Barta and Temple with polynomials for a Coulomb-plus-quadratic potential in a disc

(a) A particle in the unit disc, with ψ = 0 on the boundary, has H = −∇² + V with V = 4r² − 3/r (ħ²/2m = 1). E₀ is its lowest energy with angular momentum ℓ = 1. Enclose E₀.
(b) As in (a), with V = 30r² − 3/r.

Bounds are rounded outwards (lower ones down, upper ones up), the second level without V is rounded down, and energy variances are rounded up. Gaps and percentages come from the rounded numbers as printed.

(a) Writing ψ = re^(iθ)f(r) makes f a radial function in 4 dimensions, with ∇²f = f″ + 3f′/r and weight r³.

If f > 0 inside, Barta's inequality gives E₀ ≥ inf U, where U = Hf/f.

For f = (1 − r)(1 − 3r/5) = 1 − 8r/5 + 3r²/5, Hf = 9/(5r) − 9r/5 + 4r² − 32r³/5 + 12r⁴/5, and
  r(5 − 3r)(U − 43/5) = 9 − 34r + 129r²/5 + 20r³ − 12r⁴ = (r − 1/2)²[(1 − r)(4 + 12r) + 32] + 4r²/5 ≥ 0
so E₀ ≥ 43/5 = 8.6.

Without V the second level of this sector is j² > 49, with j the second zero of the Bessel function of order 1. As for hydrogen, −(1/6)∇² − 3/r ≥ −1²/(1/6) = −6, which leaves 5/6 of the kinetic energy. As
  V + 3/r = 4r² ≥ 0
H's second level is E₁ ≥ 245/6 − 6 > 34 = ρ. If E₁ ≥ ρ, then (H − E₀)(H − ρ) ≥ 0, so a state of mean energy η < ρ and variance σ² gives Temple's bounds η − σ²/(ρ − η) ≤ E₀ ≤ η.

For f = 1 − r − r²/2 + r³/2, (H − 10)f = −3 + 4r + 15r²/2 − 9r³ − 2r⁴ + 2r⁵. Averaging over the normalized measure, ⟨rⁿ⟩ = 4/(n + 4). Then
  ‖f‖² = ⟨1 − 2r + 2r³ − 3r⁴/4 − r⁵/2 + r⁶/4⟩ = 1 − 8/5 + 8/7 − 3/8 − 2/9 + 1/10 = 23/504
  (f, (H − 10)f) = ⟨−3 + 7r + 5r² − 20r³ + 21r⁴/4 + 49r⁵/4 − 11r⁶/2 − 2r⁷ + r⁸⟩ = −3 + 28/5 + 10/3 − 80/7 + 21/8 + 49/9 − 11/5 − 8/11 + 1/3 = −547/27720
  ‖(H − 10)f‖² = ⟨9 − 24r − 29r² + 114r³ − 15r⁴/4 − 163r⁵ + 67r⁶ + 66r⁷ − 32r⁸ − 8r⁹ + 4r¹⁰⟩ = 9 − 96/5 − 58/3 + 456/7 − 15/8 − 652/9 + 134/5 + 24 − 32/3 − 32/13 + 8/7 = 3431/32760
so η = 10 + (−547/27720)/(23/504) = 12103/1265 and σ² = (3431/32760)/(23/504) − (547/1265)² < 2.11. Thus E₀ ≥ 12103/1265 − 2.11/(34 − 12103/1265) > 9.481.

So 9.481 ≤ E₀ ≤ 9.568, a gap of 0.58% of the kinetic energy (15.0). Numerically (uncertified) E₀ ≈ 9.5267. On the same scale the lower bounds 8.600 and 9.481 miss it by 6.2% and 0.30%, and the upper by 0.28%.

(b) For f = (1 − r)(1 − 3r/5) = 1 − 8r/5 + 3r²/5, Hf = 9/(5r) − 9r/5 + 30r² − 48r³ + 18r⁴, and
  r(5 − 3r)(U − 12) = 9 − 51r + 36r² + 150r³ − 90r⁴ = 90r(r − 1/3)²(1 − r) + 106(r − 61/212)² + 95/424 ≥ 0
so E₀ ≥ 12.

For f = (1 − r)(1 − 3r/2 + 2r²/3) = 1 − 5r/2 + 13r²/6 − 2r³/3, Hf = 9/(2r) − 59/6 + 7r/2 + 32r² − 75r³ + 65r⁴ − 20r⁵, and
  r(1 − r)(6 − 9r + 4r²)(U − 14) = 27 − 143r + 231r² + 10r³ − 394r⁴ + 390r⁵ − 120r⁶ = (r − 1/2)²[(1 − r)[(r − 19/20)²(78 + 120r) + (5021/200 − 161r/10)] + 71/48] + (289/48)(r − 23/34)² ≥ 0
so E₀ ≥ 14.

As for hydrogen, −(1/6)∇² − 3/r ≥ −1²/(1/6) = −6, which leaves 5/6 of the kinetic energy. As
  V + 3/r = 30r² ≥ 0
H's second level is E₁ ≥ 245/6 − 6 > 34 = ρ.

For f = 1 − 7r/4 + 3r²/4, (H − 17)f = 9/(4r) − 71/4 + 55r/2 + 69r²/4 − 105r³/2 + 45r⁴/2. Averaging over the normalized measure, ⟨rⁿ⟩ = 4/(n + 4). Then
  ‖f‖² = ⟨1 − 7r/2 + 73r²/16 − 21r³/8 + 9r⁴/16⟩ = 1 − 14/5 + 73/24 − 3/2 + 9/32 = 11/480
  (f, (H − 17)f) = ⟨9/(4r) − 347/16 + 241r/4 − 707r²/16 − 993r³/16 + 2037r⁴/16 − 315r⁵/4 + 135r⁶/8⟩ = 3 − 347/16 + 241/5 − 707/24 − 993/28 + 2037/32 − 35 + 27/4 = −13/3360
  ‖(H − 17)f‖² = ⟨81/(16r²) − 639/(8r) + 7021/16 − 7189r/8 − 739r²/8 + 11655r³/4 − 54219r⁴/16 − 2295r⁵/4 + 7065r⁶/2 − 4725r⁷/2 + 2025r⁸/4⟩ = 81/8 − 213/2 + 7021/16 − 7189/10 − 739/12 + 1665 − 54219/32 − 255 + 1413 − 9450/11 + 675/4 = 1423/5280
so η = 17 + (−13/3360)/(11/480) = 1296/77 and σ² = (1423/5280)/(11/480) − (13/77)² < 11.8. Thus E₀ ≥ 1296/77 − 11.8/(34 − 1296/77) > 16.14.

So 16.14 ≤ E₀ ≤ 16.84, a gap of 4.2% of the kinetic energy (16.5). Numerically (uncertified) E₀ ≈ 16.689. On the same scale the lower bounds 12.00, 14.00 and 16.14 miss it by 28%, 16% and 3.3%, and the upper by 0.92%.